Six-state clock model on the ABC-stacked triangular lattice, with J₁, J₂ and J₃

The infinite ABC-stacked triangular lattice consists of the integer points (x, y, z) with x − y ≡ z mod 3, with metric R² = x² + xy + y² + 4z². Each site has an angle φ that is a multiple of 60°, and H = Σ 2J cos(φᵢ − φⱼ), counting each pair once, with couplings labelled by symmetry class.

class | R² | example | pairs per site
1 | 3 | (0,0,0) to (1,1,0) | 3
2 | 5 | (0,0,0) to (1,0,1) | 3
3 | 8 | (0,0,0) to (0,2,1) | 3

Bound the ground-state energy per site, E₀, for (J₁, J₂, J₃) = (−10, −8, 11), (3, −1, 1), (3, 2, −1) and (5, −1, −1).

With spatial averages C = ⟨2cos(φᵢ − φⱼ)⟩, the energy per site is E = 3J₁C₁ + 3J₂C₂ + 3J₃C₃. An inequality that holds in every state of a small cluster can be averaged over all the cluster's symmetry images. That makes it a linear constraint on these moments in any configuration, periodic or not. Below, a, b, c, … are the values on a cluster's sites, in order, and brackets give the classes of their pairs. Each step adds a constraint that the last optimum violates, and minimizes E again. The steps were picked from a wider search, with the final certificate known.

For (−10, −8, 11), E = −30C₁ − 24C₂ + 33C₃. Term by term, E ≥ −174 at the moments (C₁, C₂, C₃) = (2, 2, −2).
On the right triangle a (0,0,0), b (1,1,0), c (0,2,1) [ab in class 1; bc in 2; ac in 3], with [ab] for 2cos(a − b), −[ab] + 2[ac] − [bc] ≥ −4 in all 6³ states, so L₁ = 4 − C₁ − C₂ + 2C₃ ≥ 0. It was −4 at the last optimum; now linear programming gives E ≥ −108 at (2, 2, 0).
On the sites of L₁, −2[ab] + [ac] − [bc] ≥ −4 in all 6³ states, so L₂ = 4 − 2C₁ − C₂ + C₃ ≥ 0. It was −2; now E ≥ −90 at (2/3, 2, −2/3).
On the sites of L₁, −[ab] + [ac] − 2[bc] ≥ −4 in all 6³ states, so L₃ = 4 − C₁ − 2C₂ + C₃ ≥ 0. It was −4/3; now E ≥ −87 at (1, 1, −1).
On the rectangle a (0,0,0), b (1,1,0), c (−1,1,1), d (0,2,1) [ab, cd in 1; ac, bd in 2; ad, bc in 3], −[ab] − [ac] + [ad] + [bc] − [bd] − [cd] ≥ −4 in all 6⁴ states, so L₄ = 2 − C₁ − C₂ + C₃ ≥ 0. It was −1; now E ≥ −78 at (2, −2, −2).
The certificate is E + 78 = 24L₄ + 6(2 − C₁) + 9(2 + C₃), in which no term is negative. From above, a search of periodic cells suggests φ = 180° where z ≡ 0 mod 2; otherwise φ = 0° (2-site cell). Per cell 2cos(φᵢ − φⱼ) sums to 12 over 6, −12 over 6 and −12 over 6 pairs, which matches the optimum, so E₀ = −78.
Relative to the ordering energy (a uniformly random configuration’s energy minus this one’s), 78, the gap went 123%, 38%, 15%, 12%, 0, and dropping one constraint reopens it to 12% (L₄). For general couplings the multipliers are −3J₂ on L₄, 3J₂ − 3J₁ on (2 − C₁) and 3J₂ + 3J₃ on (2 + C₃). Varying J₃ alone, the proof holds for J₃ ≥ 8. Below 8 the structure is beaten by φ = 0° everywhere, with moments (2, 2, 2).

For (3, −1, 1), E = 9C₁ − 3C₂ + 3C₃. With L₁ to L₄, E ≥ −30 at (−2, 2, −2).
On (2,−1,0), (0,0,0), (1,1,0) [all pairs in class 1], [ab] + [ac] + [bc] ≥ −3 in all 6³ states, so L₅ = 1 + C₁ ≥ 0. It was −1; now E ≥ −18 at (−1, 2, −1).
On (0,0,0), (1,1,0), (1,0,1) [ab in 1; ac, bc in 2], 2[ab] − 3[ac] − 3[bc] ≥ −8 in all 6³ states, so L₆ = 4 + C₁ − 3C₂ ≥ 0. It was −3, but (−1, 1, −2) still reaches −18.
On the tetrahedron a (2,−1,0), b (0,0,0), c (1,1,0), d (1,0,1) [ab, ac, bc in 1; ad, bd, cd in 2], 2[ab] + 2[ac] − [ad] + 2[bc] − [bd] − [cd] ≥ −6 in all 6⁴ states, so L₇ = 2 + 2C₁ − C₂ ≥ 0. It was −1; now E ≥ −15 at (−1, 0, −2).
On the sites of L₁, [ab] + 2[ac] + [bc] ≥ −4 in all 6³ states, so L₈ = 4 + C₁ + C₂ + 2C₃ ≥ 0. It was −1; now E ≥ −14 at (−2/3, 2/3, −2).
The certificate is E + 14 = 4L₇ + L₈ + (2 + C₃). Take φ = 180° where x + z ≡ 0 mod 2; otherwise φ = 0° (2-site cell). Per cell 2cos(φᵢ − φⱼ) sums to −4 over 6, 4 over 6 and −12 over 6 pairs, which matches the optimum, so E₀ = −14.
Relative to the ordering energy, 14, the gap went 114%, 29%, 29%, 7.1%, 0, and dropping one constraint reopens it to 29% (L₇) or 7.1% (L₈). The simpler choice of φ = 0° everywhere has moments (2, 2, 2), so the certificate's nonzero terms are L₇ = 4, L₈ = 12 and 2 + C₃ = 4, and it lies 4·4 + 12 + 4 = 32 above the lower bound.

For (3, 2, −1), E = 9C₁ + 6C₂ − 3C₃. With L₁ to L₈, E ≥ −27 at (−1, −2, 2).
On the sites of L₆, 2[ab] + 3[ac] + 3[bc] ≥ −8 in all 6³ states, so L₉ = 4 + C₁ + 3C₂ ≥ 0. It was −3; now E ≥ −21 at (−1, −1, 2).
On the sites of L₇, 2[ab] + 2[ac] + [ad] + 2[bc] + [bd] + [cd] ≥ −6 in all 6⁴ states, so L₁₀ = 2 + 2C₁ + C₂ ≥ 0. It was −1; now E ≥ −84/5 at (−2/5, −6/5, 2).
On the sites of L₁, −[ab] − 2[ac] + [bc] ≥ −4 in all 6³ states, so L₁₁ = 4 − C₁ + C₂ − 2C₃ ≥ 0. It was −4/5; now E ≥ −16 at (−2/3, −2/3, 2).
The certificate is E + 16 = 5L₁₀ + L₁₁ + (2 − C₃). Take φ = 300° where y ≡ 0 mod 2; otherwise φ = 120° (2-site cell). Per cell 2cos(φᵢ − φⱼ) sums to −4 over 6, −4 over 6 and 12 over 6 pairs, which matches the optimum, so E₀ = −16.
Relative to the ordering energy, 16, the gap went 69%, 31%, 5.0%, 0, and dropping one constraint reopens it to 31% (L₁₀) or 5.0% (L₁₁). As C₂ = −2/3 + (1/3)L₁₀ + (2/3)L₁₁ − (4/3)(2 − C₃), any configuration within ε of E₀ has −2/3 − (4/3)ε ≤ C₂ ≤ −2/3 + (2/3)ε.

For (5, −1, −1), E = 15C₁ − 3C₂ − 3C₃. With L₁ to L₁₁, E ≥ −21 at (−1, 0, 2).
On the sites of L₁, [ab] − 2[ac] − [bc] ≥ −4 in all 6³ states, so L₁₂ = 4 + C₁ − C₂ − 2C₃ ≥ 0. It was −1; now E ≥ −39/2 at (−1, 0, 3/2).
On the octahedron a (0,0,0), b (1,1,0), c (−1,2,0), d (1,0,1), e (−1,1,1), f (0,2,1), add these lines, whose means follow the arrows:
  [ab] + [ac] + [bc] + [de] + [df] + [ef] → 6C₁
  −([ad] + [ae] + [bd] + [bf] + [ce] + [cf]) → −6C₂
  −([af] + [be] + [cd]) → −3C₃
Over 6⁶ states the least sum is −6, so L₁₃ = 2 + 2C₁ − 2C₂ − C₃ ≥ 0. It was −3/2; now E ≥ −15 at (−1, 0, 0).
The certificate is E + 15 = (3/4)L₇ + (15/4)L₁₀ + 3L₁₃. Take φ = 240° where y ≡ 0 mod 3; φ = 120° for 2; otherwise φ = 0° (3-site cell). Per cell 2cos(φᵢ − φⱼ) sums to −9 over 9, 0 over 9 and 0 over 9 pairs, which matches the optimum, so E₀ = −15.
Relative to the ordering energy, 15, the gap went 40%, 30%, 0, and dropping one constraint reopens it to 20% (L₁₀) or 30% (L₁₃). Dropping just L₇ costs nothing. For general couplings the multipliers are (3J₁ − 6J₂ + 18J₃)/4 on L₇, (3J₁ + 6J₂ − 6J₃)/4 on L₁₀ and −3J₃ on L₁₃. Varying J₃ alone, the proof holds for −7/6 ≤ J₃ ≤ 0. Below −7/6 the structure is beaten by φ = 300° where y ≡ 0 mod 2; otherwise φ = 120° (2-site cell), with moments (−2/3, −2/3, 2).

The searches whose results were kept took 0.3 s.